⁶⁶Ge in Elliott's model with spin–orbit coupling: Casimir bounds

⁶⁶Ge is modelled as twelve protons and 14 neutrons in the pf shell, a finite basis of ten oscillator orbitals, outside ⁴⁰Ca. In MeV,
H = −0.01 Q·Q − 0.5 Σl·s,
where Q = Σ √(16π/5) r²Y₂ is Elliott's quadrupole operator within the shell (oscillator length 1), and Σl·s is the spin–orbit coupling. Bound the ground-state energy E.

Bounds are rounded outwards (lower ones down, upper ones up). Gaps come from the printed numbers.

E is at least the sum of the terms' separate minima, which group theory bounds. Q·Q = 4C − 3L(L + 1) ≤ 4C, with the SU(3) Casimir C = λ² + μ² + λμ + 3λ + 3μ. The orbital symmetry is a Young diagram of 26 boxes, with at most four columns (for the four spin–isospin states), the first two holding at least 14. Its greatest C comes from giving its rows to orbitals (n_z, n_x, n_y) in an extreme order, with λ = Σ(n_z − n_x) and μ = Σ(n_x − n_y). For [4 4 4 4 4 4 2],
4·(3,0,0) + 4·(2,1,0) + 4·(1,2,0) + 4·(2,0,1) + 4·(0,3,0) + 4·(1,1,1) + 2·(0,2,1) = (36, 32, 10), so (λ, μ) = (4, 22) and C = 666.
Another order gives 4·(3,0,0) + 4·(2,1,0) + 4·(2,0,1) + 4·(1,2,0) + 4·(1,1,1) + 4·(0,3,0) + 2·(1,0,2) = (38, 28, 12), so (λ, μ) = (10, 16) and C = 594.
Another order gives 4·(3,0,0) + 4·(2,1,0) + 4·(2,0,1) + 4·(1,2,0) + 4·(1,1,1) + 4·(1,0,2) + 2·(0,3,0) = (40, 22, 16), so (λ, μ) = (18, 6) and C = 540.
The best eight of the 40 diagrams are:
diagram | quanta | (λ, μ) | C | −0.04 C
[4 4 4 4 4 4 2] | (36, 32, 10) | (4, 22) | 666 | −26.64
[4 4 4 4 4 3 3] | 4·(3,0,0) + 4·(2,1,0) + 4·(1,2,0) + 4·(2,0,1) + 4·(0,3,0) + 3·(1,1,1) + 3·(0,2,1) = (35, 33, 10) | (2, 23) | 654 | −26.16
[4 4 4 4 4 4 1 1] | 4·(3,0,0) + 4·(2,1,0) + 4·(2,0,1) + 4·(1,2,0) + 4·(1,1,1) + 4·(0,3,0) + (1,0,2) + (0,2,1) = (37, 30, 11) | (7, 19) | 621 | −24.84
[4 4 4 4 4 3 2 1] | 4·(3,0,0) + 4·(2,1,0) + 4·(1,2,0) + 4·(2,0,1) + 4·(0,3,0) + 3·(1,1,1) + 2·(0,2,1) + (1,0,2) = (36, 31, 11) | (5, 20) | 600 | −24
[4 4 4 4 3 3 3 1] | 4·(3,0,0) + 4·(2,1,0) + 4·(1,2,0) + 4·(0,3,0) + 3·(2,0,1) + 3·(1,1,1) + 3·(0,2,1) + (1,0,2) = (34, 33, 11) | (1, 22) | 576 | −23.04
[4 4 4 4 4 3 1 1 1] | 4·(3,0,0) + 4·(2,1,0) + 4·(1,2,0) + 4·(2,0,1) + 4·(0,3,0) + 3·(1,1,1) + (0,2,1) + (1,0,2) + (0,1,2) = (36, 30, 12) | (6, 18) | 540 | −21.6
[4 4 4 4 4 2 2 2] | 4·(3,0,0) + 4·(2,1,0) + 4·(1,2,0) + 4·(2,0,1) + 4·(0,3,0) + 2·(1,1,1) + 2·(0,2,1) + 2·(1,0,2) = (36, 30, 12) | (6, 18) | 540 | −21.6
[4 4 4 4 4 2 2 1 1] | 4·(3,0,0) + 4·(2,1,0) + 4·(1,2,0) + 4·(2,0,1) + 4·(0,3,0) + 2·(1,1,1) + 2·(0,2,1) + (1,0,2) + (0,1,2) = (35, 31, 12) | (4, 19) | 522 | −20.88

Next, l·s is 3/2 in f7/2, 1/2 in p3/2, −1 in p1/2 and −2 in f5/2. Filling in that order with protons and with neutrons, Σl·s ≤ [8·(3/2) + 4·(1/2)] + [8·(3/2) + 4·(1/2) + 2·(−1)] = 26. Together, E ≥ −26.64 − 0.5·26 = −39.64 MeV.

The density-matrix conditions DQG (⟨O†O⟩ ≥ 0 for O quadratic in the nucleon operators) and T1, T2 (⟨O†O + OO†⟩ ≥ 0 for cubic O), averaged over isospin with ⟨T²⟩ ≥ 2, treat the terms together. The caps Q·Q ≤ 2664 and Σl·s ≤ 26 can be added to them. Gaps to the best upper bound are shares of the quadrupole energy's cap, 26.64 MeV, and the relaxations' means are uncertified.
method | bound | gap | ⟨Q·Q⟩ | ⟨Σl·s⟩ | time
separate minima | ≥ −39.64 | 49% | – | – | –
DQG | ≥ −39.56 | 48% | 3896.43 | 1.19 | 0.3 s
DQG, caps | ≥ −32.74 | 23% | 2664.00 | 12.18 | 0.3 s
DQG, T1, T2 | ≥ −30.09 | 13% | 2714.89 | 5.87 | 31 s
DQG, T1, T2, caps | ≥ −30.05 | 13% | 2664.00 | 6.82 | 32 s
Hartree–Fock | ≤ −26.64 | – | 2385.87 | 5.57 | 0.6 s

The DQG optimum exceeds Q·Q's cap by 1232.43. Adding one cap alone raises its bound to −32.74 for Q·Q, and the other changes nothing to these digits. With T1 and T2, the optimum exceeds Q·Q's cap by 50.89. In the best trial state, the terms fall short of their caps by 0.01·(2664 − 2385.87) ≈ 2.78 MeV (Q·Q) and 0.5·(26 − 5.57) ≈ 10.22 MeV (Σl·s). In all, −30.05 ≤ E ≤ −26.64 MeV, with the lower bound from the row for DQG, T1, T2 and caps, whose own certificate isn't printed. Since no other term can pass its cap, the ground state has ⟨Q·Q⟩ ≥ (26.64 − 0.5·26)/0.01 ≥ 1364.